28 particles with the Coulomb repulsion 1/r in a periodic 2D cell

28 identical classical particles lie in a periodic cell of area 28, which is a 1 : √2 rectangle. They and their images interact by v(r) = 1/r, in a uniform neutralizing background. Enclose e₀, the least value of the energy per particle e.

Bounds, including those on the frustration, are rounded outwards (lower ones down, upper ones up) after allowing for numerical error, which can move even a round value. Gaps come from the printed bounds.

The edges are 4.45, 6.293, and the wave exp(2πik·x) with indices (n₁ n₂) has k² = q/39.598, where q = 2n₁² + n₂². Take Ewald's split v = s + w with s = erfc(√π r)/r, and let a hat denote the Fourier transform. Then e = b + ½ Σ s(r) + ½ Σ m ŵ(k). The first sum is over a particle's partners and images, averaged over particles, and the second over k ≠ 0, with m = |Σ exp(2πik·x)|²/784. The constant is b = [−ŝ(0) − w(0)]/2 = −2. Both sums are nonnegative, so e₀ ≥ −2.0001.

A Bravais lattice fits if its reciprocal basis has integer indices with determinant ±28. The best found are:
basis | q | first three r (partners) | ½ Σ s | ½ Σ m ŵ | e, at most
(3 5) (2 −6) | 43, 44 | 1.042 (2), 1.054 (2), 1.135 (2) | 0.020372 | 0.020372 | −1.95925
(4 3) (4 −4) | 41, 48 | 1.018 (2), 1.101 (2), 1.112 (2) | 0.02059 | 0.02059 | −1.95882
(1 6) (4 −4) | 38, 48 | 0.98 (2), 1.101 (2), 1.168 (2) | 0.022554 | 0.022554 | −1.95489
(4 2) (0 7) | 36, 49 | 0.953 (2), 1.112 (2), 1.2 (2) | 0.024643 | 0.024643 | −1.95071
None of 304 numerical descents beats the first.

Following Delsarte and Yudin, move a function g(x) = Σ g_k cos(2πk·x)/28 from the first sum to the second. Both stay nonnegative if g lies below s summed over images and g_k ≥ −ŵ(k), and the bound rises by [g₀ − g(0)]/2. Linear programs find g, and Taylor bounds on boxes prove the inequality. Gaps are relative to the 0.0408 between b and the upper bound. Unused waves have g_k = 0, so their ½ Σ m ŵ is dropped, which is listed for the best trial on the same scale. The relaxed (dual) optimum can give an unused wave an impossible m ≤ −0.002, and the first with k² < 5.5 is named.
q up to | waves | lower bound | gap | dropped | violated | seconds
12 | 30 | −1.9939 | 85% | 50% | m(0 4) = −0.21 | 0.2
25 | 56 | −1.9852 | 64% | 50% | m(1 5) = −0.20 | 0.3
44 | 100 | −1.9736 | 35% | 9.6% | m(4 5) = −0.042 | 0.6
88 | 198 | −1.96007 | 2.0% | under 0.1% | m(2 9) = −0.19 | 0.9
132 | 298 | −1.95968 | 1.1% | under 0.1% | m(8 3) = −0.092 | 1.4
198 | 442 | −1.95966 | 1.0% | under 0.1% | m(10 0) = −0.11 | 2.6
So −1.95966 ≤ e₀ ≤ −1.95925.

Some waves of the best certificate, with m averaged over those related by symmetry (uncertified; 0 means zero within the solvers' tolerance):
indices | number | q | k | ŵ | ŵ + g_k | m, relaxed | m, trial
(0 1) | 2 | 1 | 0.159 | 4.34 | 4.38 | 0 | 0
(1 0) | 2 | 2 | 0.225 | 2.55 | 2.58 | 0 | 0
(1 1) | 4 | 3 | 0.275 | 1.78 | 1.80 | 0 | 0
(4 0) | 2 | 32 | 0.899 | 0.0270 | 0.00763 | 0 | 0
(2 5) | 4 | 33 | 0.913 | 0.0242 | 0.00693 | 0 | 0
(4 1) | 4 | 33 | 0.913 | 0.0242 | 0.00595 | 0 | 0
(3 4) | 4 | 34 | 0.927 | 0.0218 | 0.00528 | 0 | 0
(0 6) | 2 | 36 | 0.953 | 0.0177 | 0.0031 | 0 | 0
(4 2) | 4 | 36 | 0.953 | 0.0177 | 0.0023 | 0 | 0
(1 6) | 4 | 38 | 0.980 | 0.0144 | 0.0014 | 0 | 0
(4 3) | 4 | 41 | 1.018 | 0.0106 | 0 | 0.25 | 0
(3 5) | 4 | 43 | 1.042 | 0.00864 | 0 | 0.18 | 0.50
(2 6) | 4 | 44 | 1.054 | 0.00781 | 0 | 0.28 | 0.50
(4 4) | 4 | 48 | 1.101 | 0.00525 | 0 | 0.28 | 0
(0 7) | 2 | 49 | 1.112 | 0.00476 | 0 | 0.46 | 0
(5 0) | 2 | 50 | 1.124 | 0.00432 | 0 | 0.19 | 0
(1 7) | 4 | 51 | 1.135 | 0.00392 | 0 | 0.044 | 0
(5 1) | 4 | 51 | 1.135 | 0.00392 | 0 | 0.16 | 0.50
(3 6) | 4 | 54 | 1.168 | 0.00293 | 0.00035 | 0 | 0
(5 2) | 4 | 54 | 1.168 | 0.00293 | 0.00038 | 0 | 0
(8 4) | 4 | 144 | 1.907 | 9.19×10⁻⁷ | 1.2×10⁻⁵ | 0 | 0.50
Over all waves, and from unrounded values, the trial's ½ Σ (ŵ + g_k) m is 3% of the gap, with 3% from (8 4), and its pairs' s − g is the rest.

The infinite triangular crystal has e = −1.960516. This cell provably frustrates it, by between 0.00085 and 0.0013 per particle.